Electrons at fillings 2/9, 4/11 and 3/5 of graphene's N = 3 Landau level, with Yukawa repulsion

Spin-polarized electrons on the infinite plane are confined to graphene's N = 3 Landau level, with ν particles per flux quantum. Lengths are in magnetic lengths ℓ, and energies in e²/ℓ. The pair potential is v(r) = exp(−0.8r)/r, with transform v̂(k) = 2π/√(k² + 0.64). The level's form factor is F = 1 − (5/4)x + (1/4)x² − (1/96)x³, with x = k². We bound ε, the least interaction energy per particle less the uniform mean field, in this projected model.

Bounds are rounded outwards: lower ones and their terms down, and upper ones (the trial states' energies) up. Gaps and percentages come from the printed numbers.

The guiding centres Rⱼ have a structure factor s = ⟨|Σⱼ exp(ik·Rⱼ)|²⟩/N ≥ 0, averaged over angles and without the mean density's peak. Write x = k² and [f] = ∫s f exp(−x/2) dx. A particle has on average aₘ = 2ν − 2(−1)ᵐ + [Lₘ] ≥ 0 partners of relative angular momentum m, with Laguerre's Lₘ(x). The statistics make aₘ = 0 for even m. Pairs of holes can't be negative in number either, so aₘ ≥ 8 − 4/ν for odd m. With U = (1 − (5/4)x + (1/4)x² − (1/96)x³)² v̂/(4π), ε = ε₀ + [U]/2, where ε₀ = −½∫U exp(−x/2) dx = −0.14737, rounded down. Since s ≥ 0, any W ≤ U has [W] ≤ [U]. A certificate is a W whose moment the constraints bound from below. Interval arithmetic proves each inequality for all x > 0.

Those are the pair constraints. For three-fermion operators O, ⟨O†O + OO†⟩ ≥ 0 gives matrix conditions on the same unknowns. T2 is for a pair with odd m and a hole with angular momentum j about it, up to some m + j. Its diagonal is aₘ/4 + [ψ] ≥ 1, where ψ = 2(i!/(i + l)!) xˡ Lᵢ⁽ˡ⁾(x)² exp(−x/2), i = min(m, j) and l = |m − j|. T1 is for three particles, up to some total angular momentum, and starts with 3a₁ + a₃ ≥ 16 − 16/(3ν).

ν = 2/9. Use T2 for m = 5 and j = 3, with ψ = (1/10)x²(10 − 10x + (5/2)x² − (1/6)x³)² exp(−x/2).
W = 0.06764L₀ + 0.02682L₂ + 0.01899L₃ + 0.03573L₄ + 0.0350975L₅ + 0.01917L₆ + 0.00393L₇ + 0.00459ψ = 0.2073775 − 0.5715475x + 1.019225x²/2 − 1.033835x³/6 + 0.6363175x⁴/24 − 0.2326475x⁵/120 + 0.04668x⁶/720 − 0.00393x⁷/5040 + 0.00459ψ ≤ U

x | 0.5 | 1.1 | 2 | 4.4 | 7.1 | 10 | 15
U | 0.0891 | 0.0028 | 0.1047 | 0.0667 | 0.1795 | 1.457 | 1.414
W | 0.0319 | 0.0028 | 0.0917 | 0.0667 | 0.1794 | 1.456 | 1.157

So [W] = 0.187275 − 0.414755ν + 0.01899a₃ + 0.03395a₅ + 0.00393a₇ + 0.00459(a₅/4 + [ψ] − 1), and ε ≥ −0.14737 + 0.04755 = −0.09982.

ν = 4/11. Use T2 for m = 1 and j = 1, with ψ = 2(1 − x)² exp(−x/2). The optimum with pair constraints alone violates it, with a₁/4 + [ψ] = 0.814.
W = 0.0361L₀ + 0.0103L₁ + 0.0147L₂ + 0.0221L₄ + 0.025L₅ + 0.0138L₆ + 0.002L₇ + 0.0412ψ = 0.124 − 0.3499x + 0.6463x²/2 − 0.6844x³/6 + 0.4241x⁴/24 − 0.1498x⁵/120 + 0.0278x⁶/720 − 0.002x⁷/5040 + 0.0412ψ ≤ U

x | 0.5 | 1.1 | 2 | 5.2 | 7 | 11.7 | 15
U | 0.0891 | 0.0028 | 0.1047 | 0.0087 | 0.1555 | 2.181 | 1.414
W | 0.0327 | 0.0027 | 0.0798 | 0.0084 | 0.1364 | 2.178 | 1.254

So [W] = 0.14 − 0.248ν + 0.025a₅ + 0.002a₇ + 0.0412(a₁/4 + [ψ] − 1), and ε ≥ −0.14737 + 0.02490 = −0.12247.

ν = 3/5. Use T2 for m = 1 and j = 1, with ψ = 2(1 − x)² exp(−x/2). The optimum with pair constraints alone violates it, with a₁/4 + [ψ] = 0.858.
W = 0.0354L₀ + 0.009675L₁ + 0.0148L₂ + 0.0216L₄ + 0.0243L₅ + 0.0133L₆ + 0.0018L₇ + 0.0387ψ = 0.120875 − 0.339575x + 0.6247x²/2 − 0.6584x³/6 + 0.4056x⁴/24 − 0.1419x⁵/120 + 0.0259x⁶/720 − 0.0018x⁷/5040 + 0.0387ψ ≤ U

x | 0.5 | 1.1 | 2 | 5.3 | 7 | 12.2
U | 0.0891 | 0.0028 | 0.1047 | 0.0048 | 0.1555 | 2.283
W | 0.0315 | 0.0026 | 0.0765 | 0.0045 | 0.1352 | 2.272

So [W] = 0.0271 + 0.0243(a₅ − 4/3) + 0.0018(a₇ − 4/3) + 0.0387(a₁/4 + [ψ] − 1), and ε ≥ −0.14737 + 0.01355 = −0.13382.

Upper bounds come from Hartree–Fock states. Uniform occupation gives νε₀, and each density wave adds its direct energy less its exchange. Laughlin's 1/p state has aₘ = 0 for m < p, so its energy is at most the largest that the constraints then allow. Two crystals that converged poorly are left out.

State | ν = 2/9 | ν = 4/11 | ν = 3/5
uniform occupation | −0.0327 | −0.0535 | −0.0884
stripes | −0.0733 (period 6.3) | −0.0956 (period 6.6) | −0.1156 (period 6.6)
triangular Wigner crystal | −0.0647 | – | −0.0953 (of holes)
triangular crystal of 2-particle bubbles | −0.0845 | −0.0883 | −0.1073 (of holes)
triangular crystal of 3-particle bubbles | −0.0660 | −0.0994 | −0.1163 (of holes)
Laughlin fluid | 0.0454 (1/3 with quasiholes) | – | –
triangular crystal of 4-particle bubbles | – | −0.0918 | −0.1140 (of holes)
triangular crystal of 5-particle bubbles | – | −0.0782 | −0.1076 (of holes)
domains of Laughlin's 1/3 and 2/3 | – | −0.0186 | −0.0603

Optimized lower bounds follow, first from the pair constraints up to a given m, and last with one group of them left out.

Constraints | ν = 2/9 | ν = 4/11 | ν = 3/5 | Time
s ≥ 0 alone | −0.1474 | −0.1474 | −0.1474 | –
m ≤ 1 | −0.1474 | −0.1474 | −0.1474 | 0.1 s
m ≤ 3 | −0.1474 | −0.1474 | −0.1474 | 0.08 s
m ≤ 5 | −0.1316 | −0.1397 | −0.1434 | 0.05 s
m ≤ 7 | −0.1003 | −0.1257 | −0.1357 | 0.1 s
m ≤ 11 | −0.0985 | −0.1249 | −0.1348 | 0.08 s
m ≤ 15 | −0.0984 | −0.1247 | −0.1347 | 0.1 s
m ≤ 19 | −0.0983 | −0.1247 | −0.1347 | 0.1 s
pairs and T1 to 15 | −0.0983 | −0.1233 | −0.1315 | 0.3 s
pairs and T2 to 4 | −0.0983 | −0.1223 | −0.1334 | 0.2 s
pairs and T2 to 10 | −0.0979 | −0.1159 | −0.1288 | 0.5 s
pairs and T1 to 15 and T2 to 16 | −0.0971 | −0.1149 | −0.1270 | 1.3 s
m ≤ 19 without the statistics' zeros | −0.0987 | −0.1256 | −0.1355 | –
m ≤ 19 without aₘ ≥ 0 | −0.1458 | −0.1461 | −0.1347 | –
m ≤ 19 without hole pairs | – | – | −0.1465 | –

With gaps relative to the best trial state's gain over uniform occupation:
At ν = 2/9, −0.0971 ≤ ε ≤ −0.0845 (24%); T1 and T2 close 8.7% of the gap that pairs leave.
At ν = 4/11, −0.1149 ≤ ε ≤ −0.0994 (34%); T1 and T2 close 39% of the gap that pairs leave.
At ν = 3/5, −0.1270 ≤ ε ≤ −0.1163 (38%); T1 and T2 close 42% of the gap that pairs leave.

The first amplitudes at the relaxations' optima are uncertified, and 0 means under 0.0005.

m | 1 | 3 | 5 | 7
pseudopotential Vₘ | 0.0666 | 0.0631 | 0.0645 | 0.0226
ν = 2/9: aₘ with pair constraints | 0.53 | 0 | 0 | 0
with T1 and T2 | 0.54 | 0 | 0 | 0
in the best trial state | 1.00 | 0.02 | 0.12 | 0.41
ν = 4/11: aₘ with pair constraints | 1.84 | 0 | 0 | 0.99
with T1 and T2 | 1.45 | 0.61 | 0 | 2.16
in the best trial state | 1.52 | 0.70 | 0.70 | 1.21
ν = 3/5: aₘ with pair constraints | 2.67 | 1.43 | 1.33 | 2.73
with T1 and T2 | 2.39 | 1.90 | 1.46 | 2.92
in the best trial state | 2.36 | 1.91 | 2.00 | 2.33